Is there a gap in a chain of 4 species with biased exchange?

Each site of an infinite chain has the states |0⟩, |1⟩, |2⟩, |3⟩, and H = Σhᵢ, where hᵢ acts on 2 consecutive sites as P₁ + P₂ + P₃ + P₄ + P₅ + P₆, with orthogonal projectors on
P₁: 2|02⟩ − 3|20⟩
P₂: |03⟩ − 2|30⟩
P₃: |12⟩ − 3|21⟩
P₄: 2|13⟩ − 3|31⟩
P₅: |23⟩ − 2|32⟩
P₆: the span of |22⟩, |33⟩
Bound Δ, the infimum of the positive spectrum over all finite defects and domain walls between zero-energy states.

All bounds are rounded outwards (lower ones down, upper ones up). The percentage width comes from the printed bounds, as does the factor after “at least”, which is rounded down.

The moves conserve the counts N(1), N(2) and N(3). Up to period 3, the repeating patterns on which no term acts are 0, 1, 01, 001 and 011.

Upper bounds. H maps a finite defect in such patterns only to other shapes and positions of it, and any positive level among these is at least Δ (z is the Bloch phase per step, tried at ±1). A search of hundreds of defects for low levels gave these examples:
- …111 2 111… only hops, in steps of 1. On it 10H = 10 − 3z − 3z⁻¹. At z = 1 this is 2/5.
- …000 3 000… only hops, in steps of 1. On it 5H = 5 − 2z − 2z⁻¹. At z = 1 this is 1/5.
- …000 2 000… only hops, in steps of 1. On it 13H = 13 − 6z − 6z⁻¹. At z = 1 this is 1/13.

On 3 sites, h₁+h₂ splits the strings on which it acts into connected classes. Those with the lowest nonzero levels are:
002 020 200 (and 1 more with this spectrum): [[4,−6,0], [−6,13,−6], [0,−6,9]]/13, eigenvalues 0, 7/13, 19/13
003 030 300: [[1,−2,0], [−2,5,−2], [0,−2,4]]/5, eigenvalues 0, 3/5, 7/5
012 021 201: [[13,−39,0], [−39,157,−60], [0,−60,90]]/130, characteristic polynomial x(65x² − 130x + 47), eigenvalues 0, (65 − 3√130)/65, (65 + 3√130)/65
022 202 220 (and 1 more with this spectrum): [[17,−6,0], [−6,13,−6], [0,−6,22]]/13, eigenvalues 7/13, 19/13, 2
023 032 203 230 302 320: [[33,−26,−30,0,0,0], [−26,65,0,0,−26,0], [−30,0,58,−26,0,0], [0,0,−26,65,0,−26], [0,−26,0,0,72,−30], [0,0,0,−26,−30,97]]/65, eigenvalues 0, 3/5 (×2), 7/5 (×2), 2
103 130 310: [[13,−26,0], [−26,72,−30], [0,−30,45]]/65, characteristic polynomial x(65x² − 130x + 49), eigenvalues 0, (65 − 4√65)/65, (65 + 4√65)/65
123 132 213 231 312 321: [[39,−52,−39,0,0,0], [−52,144,0,0,−60,0], [−39,0,157,−60,0,0], [0,0,−60,116,0,−52], [0,−60,0,0,103,−39], [0,0,0,−52,−39,221]]/130, characteristic polynomial x(x − 2)(650x² − 1300x + 497)², eigenvalues 0, 0.515 (×2), 1.49 (×2), 2

A short certificate, checked exactly, is M = {h₁,h₂} + ΣᵢΣ_P aᵢ(P) Pᵢ ≥ 0, where h = ΣP:
projector | a₁, a₂ | 1 − Σa
P₁ | 0.56, 0.39 | 0.05
P₂, P₅, P₆ | 0.3, 0.65 | 0.05
P₃ | 0.45, 0.5 | 0.05
P₄ | 0.4, 0.55 | 0.05
The anticommutators have total weight 1 at distance 1, as in H², and farther terms commute and have products ≥ 0. So the translates of M add up to at most H² − 0.05H, and Δ ≥ 0.05.

Lower bounds. Let εₘ be the least nonzero level of m consecutive terms with open ends. Terms more than 1 apart commute, so their products are ≥ 0, and ‖h‖ ≤ 1. Squaring the block and adding its translates, as Knabe did, then gives Δ ≥ (mεₘ − 1)/(m − 1), which no length below makes positive. Gosset and Mozgunov's weights j(m + 1 − j) on the terms give (35/32)(ε₅ − 1/7) at m = 5. More flexibly, a semidefinite program makes Σᵢⱼhᵢhⱼ/(m − |i − j|) − γΣhᵢ/m + Y⊗1 − 1⊗Y ≥ 0 on the block, where Y acts on the excited states of m − 1 terms, within each class of strings that they connect. Over all translates Y cancels and only distant products are missing, so H² ≥ γH and Δ ≥ γ.
m | largest matrix | εₘ ≥ | in the class of | Gosset–Mozgunov | unknowns in Y | γ | seconds
2 | 6 | 0.4737 | 012 | none | 7 | 0.0601 | 0.08
3 | 12 | 0.3000 | 0012 | none | 92 | 0.0769230 | 0.2
4 | 30 | 0.2218 | 00012 | 0.0259 | – | not run | 0.1
5 | 90 | 0.1793 | 000012 | 0.0398 | – | not run | 0.3

What mattered at m = 3. Each version of that inequality is limited by a worst block state (uncertified), whose products at distance 0, 1, … add up to about the best γ, in units of its energy. With Y = 0 it has 22, 50, 28% of its energy on successive terms, whereas Y forces equal shares.
version | % of its energy in the leading parts of h | products by distance | γ
Y = 0 | P₁: 72, P₃: 28 | 1.000, −1.050, ≈0 | none
no products beyond distance 1 | P₁: 54, P₄: 30, P₃: 14, P₅: 1, the rest: 1 | 1.0000, −0.9293 | 0.0707
full | P₁: 57, P₄: 43 | 1.0000, −0.9231, ≈0 | 0.0769230

So 0.0769230 ≤ Δ ≤ 1/13, a width of under 0.001% of the upper bound. The level ε₅ exceeds Δ by a factor of at least 2.3.